Ground-state conditions on ⟨Z⟩ for the spin-1/2 XYZ model in a field on the J₁–J₂ Lieb lattice, J = (1, 0.8), η = 0.8, Δ = 0.4, h = 1.5

Spins 1/2 with Pauli matrices X, Y, Z sit on the infinite J₁–J₂ Lieb lattice. Its 2D cell has three sites (A1, A2, B), and B(0,1) is B shifted by (0,1) cells. Each cell's eight bonds form two symmetry classes:
class 1, J₁ = 1: A1–B, A1–B(0,1), A2–B, A2–B(1,0) (first neighbours, making a connected net)
class 2, J₂ = 0.8: A1–A2, A1–A2(−1,0), A1–A2(0,1), A1–A2(−1,1) (second neighbours, making a connected net)
H = Σ J (XᵢXⱼ + η YᵢYⱼ + Δ ZᵢZⱼ) − h Σ Zᵢ counts each bond once, with η = 0.8, Δ = 0.4 and h = 1.5. Bound m(A), the mean of ⟨Z⟩ over the A sites, from both sides, for every periodic state that has the least energy per site, e.

Bounds and ranges are rounded outwards (lower ends down, upper ends up), and a tiny safety margin can shift even round values. Widths and percentages come from the printed numbers.

Let x₁, x₂ be the means of ⟨XX⟩ over each class, y₁, y₂ those of ⟨YY⟩ over each class, z₁, z₂ those of ⟨ZZ⟩ over each class and m(A), m(B) those of ⟨Z⟩ over each letter's sites. Then e = (4/3)x₁ + (16/15)x₂ + (16/15)y₁ + (64/75)y₂ + (8/15)z₁ + (32/75)z₂ − m(A) − 0.5 m(B). A ground state is stationary, ⟨[H, O]⟩ = 0 for any local O. It is also stable, ⟨P†[H, P]⟩ ≥ 0, as no local operator P can lower its energy (Bratteli–Kishimoto–Robinson). Both conditions are linear in the state, so they survive averaging over symmetries.

Call A1 site 0 and its neighbours B, B(0,1), A2, A2(−1,0), A2(0,1), A2(−1,1) sites 1 to 6. Then
  [H, X₀]/2i = −1.5 Y₀ + 0.4 Y₀Z₁ + 0.4 Y₀Z₂ + 0.32 Y₀Z₃ + 0.32 Y₀Z₄ + 0.32 Y₀Z₅ + 0.32 Y₀Z₆ − 0.8 Z₀Y₁ − 0.8 Z₀Y₂ − 0.64 Z₀Y₃ − 0.64 Z₀Y₄ − 0.64 Z₀Y₅ − 0.64 Z₀Y₆
  [H, Y₀]/2i = 1.5 X₀ − 0.4 X₀Z₁ − 0.4 X₀Z₂ − 0.32 X₀Z₃ − 0.32 X₀Z₄ − 0.32 X₀Z₅ − 0.32 X₀Z₆ + Z₀X₁ + Z₀X₂ + 0.8 Z₀X₃ + 0.8 Z₀X₄ + 0.8 Z₀X₅ + 0.8 Z₀X₆
For P = aX₀ + ibY₀, stability reads a²(1.5 m(A) − 0.8 z₁ − 1.28 z₂ − 1.6 y₁ − 2.56 y₂) + 2ab(−1.5 + 0.8 m(B) + 1.28 m(A)) + b²(1.5 m(A) − 0.8 z₁ − 1.28 z₂ − 2x₁ − 3.2 x₂) ≥ 0 for all real a and b. In particular a = ±b gives 5.56 m(A) − 1.6 z₁ − 2.56 z₂ − 1.6 y₁ − 2.56 y₂ − 2x₁ − 3.2 x₂ − 3 + 1.6 m(B) ≥ 0 and 0.44 m(A) − 1.6 z₁ − 2.56 z₂ − 1.6 y₁ − 2.56 y₂ − 2x₁ − 3.2 x₂ + 3 − 1.6 m(B) ≥ 0.

Any state bounds e from above. These repeat a unit along the given cell vectors, perhaps with commuting or disjoint gates on top, so that interval arithmetic can evaluate them on the infinite lattice.
optimized unit | repeated by | e ≤
three unentangled spins | (1,0) (0,1) | −1.6031
three spins with 8 commuting gates exp(−iθSᶻSᶻ), one a bond, in local axes | (1,0) (0,1) | −1.7521
one 15-site cluster | (2,−1) (1,2) | −1.7222
one 12-site cluster joined by two 4-site gates | (2,0) (1,−2) | −1.7673

The matrix ⟨P†Q⟩ over any list of operators is positive semidefinite in every state. A ground state averaged over symmetries keeps its energy, so entries can be equated under translations and 8 point operations, and many vanish or coincide by spin symmetries and time reversal. Optimizing over the remaining entries, or moments, is a semidefinite program, whose dual certificate is verified in interval arithmetic. Lists are centred on A1 and B, with 1 included, and reach is the sum of an operator's sites' distances from the centre, in bonds. This positivity uses X, Y, Z to reach 2 (57+51); H's own bond strings to reach 2 (30+24); other Pauli strings on bonds to reach 2 (60+48); products of spins two steps apart to reach 2 (207+126). Stability uses X, Y, Z to reach 1 (21+15); bond strings to reach 1 (54+36). The equations come from those short products O of two listed operators whose commutator needs no new moment. Each row minimizes and maximizes m(A), and also e where no trial energy is assumed.
row | constraints | moments | equations | m(A) | width, of the possible 2 | e | seconds for m(A)
1 | positivity, and e at most the unentangled state's | 1390 | 0 | −0.299 to 0.606 | 45% | ≥ −1.8535 | 3
2 | positivity, and e at most the best trial state's | 1390 | 0 | −0.141 to 0.373 | 26% | ≥ −1.8535 | 4
3 | positivity and stationarity, with no trial state | 1390 | 34 | −0.994 to 0.998 | 99.6% | −1.8495 to 2.8103 | 4
4 | row 3, and stability for P on one site | 1390 | 34 | −0.361 to 0.979 | 67% | −1.8495 to −0.5624 | 4
5 | row 3, and stability for sums of one-site operators | 1390 | 34 | −0.272 to 0.824 | 55% | −1.8495 to −0.6357 | 5
6 | row 5, with bond strings in those sums | 1390 | 34 | −0.235 to 0.770 | 50% | −1.8495 to −0.9662 | 5
7 | row 6 without stationarity | 1390 | 0 | −0.241 to 0.774 | 51% | −1.8535 to −0.9636 | 6
8 | row 6, and e at most the best trial state's | 1390 | 34 | −0.099 to 0.346 | 22% | ≥ −1.8495 | 6
9 | row 8 with longer lists | 2559 | 145 | −0.076 to 0.308 | 19% | ≥ −1.8326 | 24

Row 9 takes three-spin products to reach 2 (405+162) for positivity and X, Y, Z to reach 2 (57+51) for stability. The trial energy alone (row 2) leaves a window of 0.514, stability and stationarity alone (row 6) leave 1.005, and together (row 8) they leave 0.445. With no wavefunction at all, the conditions prove e ≤ −0.9662, which is weaker than even the unentangled state.

The rows' certificates aren't printed. Row 9 gives the best lower bound on e, and a trial state the best upper one. So −1.8326 ≤ e ≤ −1.7673, which is 0.1642 to 0.2295 below the unentangled state's −1.6031. Diagonalizing 12 sites with periods (2,0) (0,2) gives an uncertified −1.8305.
The result is −0.076 ≤ m(A) ≤ 0.308, from row 9. The unentangled state has 0.156, and the best trial state has 0.080. Row 8 also bounds other symmetry-averaged means:
mean | proved range
x₁ | −0.333 to 0.020
x₂ | −0.894 to −0.180
y₁ | −0.349 to 0.011
XX on A1–A1(1,0) (2 steps apart) | −0.216 to 0.912
XX on A1–A1(0,1) (2 steps apart) | 0.078 to 0.911
XX on A1–B(0,−1) (3 steps apart) | −0.666 to 0.456

At other fields, row 6 needs no trial state to give:
h | m(A) | e | width of e's range, relative to its lower end
0.5 | −0.449 to 0.642 | −1.6406 to −0.6261 | 62%
1 | −0.345 to 0.725 | −1.7161 to −0.7489 | 56%
2 | −0.120 to 0.806 | −2.0367 to −1.2687 | 38%
2.5 | −0.003 to 0.835 | −2.2684 to −1.6331 | 28%
3.5 | 0.325 to 0.993 | −2.8542 to −2.5454 | 11%